Enclosing the natural occupation numbers of AlB⁺

AlB⁺ has a bond of 2.79 Å, with z pointing from Al to B. Ĥ is the Coulomb Hamiltonian of 5 electrons (12 more are frozen) in 8 orbitals: 5σ² 6σ² 7σ¹ of Hartree–Fock (ROHF) in cc-pVTZ, and the 5 virtual combinations closest to the STO-3G space. Its rounded integrals define a finite-basis problem, not the continuum one. Energies are in mEh, with totals counted from E(ROHF) = −266.221 Eh. The spin-averaged Fock levels are 5σ −742 (81% on B), 6σ −593 (84% on Al), 7σ −321 (86% on B), 2π −58 (92% on B), 3π 25 (92% on Al) and 8σ 84 (83% on Al). Percentages are uncertified weights of orbitals on atoms and, below, of vectors in excitations i → a of the ROHF determinant (only the largest are listed).

ψ is the lowest of 264 ²A₁ states (in C₂v), and n₁ ≥ … ≥ n₈ are the eigenvalues of its spin-summed one-electron density matrix. Given sharp floors L under its energy and β under the next level, bound them from the energies E and occupations of trial states φ: Ritz vectors in the Hartree–Fock determinant's Krylov spaces. Bounds are rounded outwards. Widths are taken from the printed bounds; other table entries, intermediate steps and diagnostics use unrounded values.

As an exception, sums of occupations come from their rounded bounds. The margin (±) from Weyl's inequality is rounded up.

The second ²A₁ level (61% 6σ → 7σ), rounded down, is β = 117. A verified Cholesky factorization of Ĥ − β plus a rank-one term proves that only ψ lies below it (this step needs the whole matrix, and is not timed below). A converged Temple bound gives L ≈ −61.4694. By Eckart, the angle between φ and ψ has sin²θ ≤ (E − L)/(β − L). Half of any orbital's occupation is a probability, sin²α, and no measurement separates two states by more than their angle, so α moves by at most θ. By min–max this holds for each n_k.

Krylov 4 lies 0.69743 above L, so θ ≤ arcsin √(0.69743/178.469) ≈ 0.06256. Its n₄ = 0.0451 has α = 0.1507, so ψ's lies between 2 sin²(0.1507 − θ) and 2 sin²(0.1507 + θ), in [0.015, 0.090]. Its n₂ = 1.9022 has α = 1.3479, so ψ's lies between 2 sin²(1.3479 − θ) and 2 sin²(1.3479 + θ), in [1.841, 1.949]. Weyl's inequality with the trace distance gives only n₄ = 0.0451 ± 0.126, which does not even prove it positive. The last column divides by the uncertified true n₄ = 0.0463.
φ | dimension | ms to find φ | E − L | θ ≤ | true θ (uncertified) | n₂ of φ | of ψ | n₄ of φ | of ψ | width/n₄
ROHF | 1 | <0.1 | 61.5 | 0.628 | 0.31 | 2 | [1.311, 2] | 0 | [0, 0.689] | 15
Krylov 2 | 2 | 0.9 | 5.51 | 0.177 | 0.11 | 1.9300 | [1.745, 2] | 0.0305 | [0, 0.176] | 3.8
Krylov 4 | 4 | 2 | 0.697 | 0.0626 | 0.056 | 1.9022 | [1.841, 1.949] | 0.0451 | [0.015, 0.090] | 1.6
Krylov 6 | 6 | 2 | 0.117 | 0.0256 | 0.019 | 1.8986 | [1.875, 1.920] | 0.0472 | [0.032, 0.064] | 0.69
Krylov 8 | 8 | 2 | 0.0140 | 0.00887 | 0.0056 | 1.8993 | [1.891, 1.907] | 0.0465 | [0.041, 0.053] | 0.26
Krylov 12 | 12 | 3 | 0.000181 | 0.00101 | 0.00066 | 1.8994 | [1.8985, 1.9003] | 0.0463 | [0.0457, 0.0470] | 0.028

With Krylov 12's θ ≤ 0.00101:
occupation | φ's natural orbital | in φ | α | in ψ
n₁ | 59% 5σ | 1.9382 | 1.3941 | [1.9374, 1.9389]
n₂ | 59% 6σ | 1.8994 | 1.3446 | [1.8985, 1.9003]
n₃ | 99% 7σ | 0.9972 | 0.7840 | [0.9952, 0.9993]
n₄, n₅ | 96% 2π | 0.0463 | 0.1528 | [0.0457, 0.0470]
n₆, n₇ | 96% 3π | 0.0255 | 0.1132 | [0.02504, 0.02596]
n₈ | 100% 8σ | 0.0216 | 0.1040 | [0.02113, 0.02197]

The weak occupations, from n₄ on, add up to [0.1626, 0.1679], while 5 less the others gives [0.1615, 0.1689]. Between 0.02 and 1.98, a common rule for choosing active orbitals, lie n₁ to n₈, and provably no others. Lowering L by 0.1 would widen n₄ to [0.033, 0.062], by 1 to [0.012, 0.102] and by 10 to [0, 0.283].

Varying Al–B, with new orbitals, Krylov 12 gives:
Al–B | E − L | β − L | θ ≤ | n₂ of φ | of ψ | n₄ of φ | of ψ
2.40 Å | 0.000306 | 160 | 0.00139 | 1.8955 (6σ) | [1.8942, 1.8967] | 0.0475 (2π) | [0.0466, 0.0484]
2.79 Å | 0.000181 | 178 | 0.00101 | 1.8994 (6σ) | [1.8985, 1.9003] | 0.0463 (2π) | [0.0457, 0.0470]
3.30 Å | 7.92×10⁻⁵ | 203 | 0.000625 | 1.9041 (5σ) | [1.9035, 1.9047] | 0.0462 (2π) | [0.04586, 0.04662]